Quantum bond vibrations in a C₁₈H₁₂²⁺ skeleton with one five-membered ring and three seven-membered rings

In a Su–Schrieffer–Heeger model without Coulomb terms, 16 π electrons in all, each of spin ½, move on 18 carbon atoms, bonded along 1–2–3–4–5–6–7–1, 3–16–15–14–13–12–4, 5–8–9–10–11–12, 11–18–17–13. The one-electron matrix h has −t on each of the 21 bonds, and each t is the coordinate of its own untruncated oscillator, with the potential (t − 1)²/κ and the quantum ω. In units of an unstrained bond's hopping, κ = 0.4 and ω = 0.1. Enclose the ground energy E, counted from the free oscillators' zero-point energy.

Bounds are rounded outwards (lower ones down, upper ones up), and both terms of a bond's energy are rounded so as to lower it. The tables' gaps come from the printed numbers.

At t = 1, det(x + h) = x(x + 2)(x² − 2)(x⁴ − 4x² + 2)(x¹⁰ − 2x⁹ − 11x⁸ + 22x⁷ + 36x⁶ − 74x⁵ − 34x⁴ + 76x³ + 12x² − 20x − 4). The occupied Hückel levels are −2.511, −2.059, −1.848, −1.473, −1.414, −1.307, −0.771, −0.765, which before rounding give −24.298. A Lewis structure that doubles 1–2, 3–16, 4–12, 5–8, 6–7, 9–10, 11–18, 13–17, at t = 1.4, gives E ≤ −8·2.4 = −19.2.

At any geometry the electrons' energy is at least −tr|X| − 2μ, with X = h − μ, and tr|X| ≤ tr(A + XA⁻¹X)/2 for every matrix A > 0. That is quadratic in the t's, so H lies above a set of softened harmonic oscillators. For μ = 0 and a diagonal A, each atom adds −A/2. A bond gains −ct², with c the mean of 1/A on its two atoms, and its ground energy is −c/(1 − κc) + (ω/2)(√(1 − κc) − 1).
A = 1.9, as in McClelland's bound, gives E ≥ −18·0.95 − 21(0.6667 + 0.0056) = −31.2183. Better, take A = 1.8 on the twelve atoms with two bonds and 2.2 on the six atoms with three bonds:
eight bonds of type 2–2: c = 5/9, 1 − κc = 7/9, energy −0.7143 − 0.006
eight bonds of type 2–3: c = 50/99, 1 − κc = 79/99, energy −0.633 − 0.0054
five bonds of type 3–3: c = 5/11, 1 − κc = 9/11, energy −0.5556 − 0.0048
So E ≥ −(12·1.8 + 6·2.2)/2 − 8·0.7203 − 8·0.6384 − 5·0.5604 = −31.0716.

From above, relaxing the bonds to t = 1 + κp, with p the bond order, moves the levels to −3.05, −2.52, −2.29, −1.84, −1.74, −1.62, −1.00, −0.95, at an elastic cost of 2.887. From the unrounded levels, that determinant gives E ≤ −27.176, and mixing in states with one phonon and one electron–hole pair gives E ≤ −27.225 (20 ms). The unrounded levels' HOMO–LUMO gap goes from 0.765 to 0.993. The tables give upper minus lower bound relative to the upper bound's gain over Hückel, here 2.927. The choice A = |X|, with μ at the Fermi level, makes the inequality exact at one geometry. At the relaxed one its diagonal is 1.66, 1.61, 1.95, 1.92, 1.95, 1.61, 1.66, 1.60, 1.67, 1.61, 1.91, 1.86, 1.91, 1.61, 1.67, 1.60, 1.58, 1.58. The first two rows are worked above, and each later bound is a separate certificate with a full matrix A.
A | E ≥ | gap
a number | −31.2183 | 136%
by number of bonds | −31.0716 | 131%
|X| with every t ≈ 1.23 | −27.406 | 6.2%
|X| at the relaxed geometry | −27.370 | 5.0%
optimized (40 ms) | −27.367 | 4.9%

At the relaxed geometry the comparison potential touches the true one and is convex, so for classical nuclei that geometry is the global minimum (to 10⁻⁶ in energy). The optimized A leaves frequencies of 0.73 to 0.90 times ω. Against the determinant it loses 0.191, 1.3% of that in the potential's minimum and 98.7% in zero-point energy, while the phonon admixture gains 0.049. Uncertified:
bonds | Hückel p | relaxed t | mean t in the lower bound
1–2, 6–7 | 0.66 | 1.27 | 1.27
1–7 | 0.62 | 1.24 | 1.24
2–3, 5–6 | 0.57 | 1.23 | 1.22
3–4, 4–5 | 0.48 | 1.19 | 1.19
3–16, 5–8 | 0.52 | 1.21 | 1.21
4–12 | 0.57 | 1.23 | 1.23
8–9, 15–16 | 0.69 | 1.28 | 1.28
9–10, 14–15 | 0.60 | 1.23 | 1.23
10–11, 13–14 | 0.62 | 1.26 | 1.25
11–12, 12–13 | 0.47 | 1.19 | 1.19
11–18, 13–17 | 0.48 | 1.18 | 1.18
17–18 | 0.77 | 1.32 | 1.31

one change | range of relaxed t | E ≥, relaxed A | E ≥, optimized A | E ≤ | gap
ω = 0.03 | as above | −27.235 | −27.235 | −27.192 | 1.5%
ω = 0.3 | as above | −27.754 | −27.732 | −27.306 | 14%
ω = 0.5 | as above | −28.138 | −28.082 | −27.374 | 23%
ω = 1 | as above | −29.099 | −28.906 | −27.505 | 44%
κ = 0.1 | 1.05 to 1.08 | −25.070 | −25.069 | −25.030 | 5.3%
κ = 0.2 | 1.09 to 1.16 | −25.838 | −25.837 | −25.762 | 5.1%
κ = 0.3 | 1.14 to 1.24 | −26.605 | −26.603 | −26.493 | 5.0%
κ = 1.2 | 1.45 to 2.04 | −33.474 | −33.456 | −33.089 | 4.2%
κ = 1.5 | 1.52 to 2.32 | unstable | −35.746 | −35.300 | 4.1%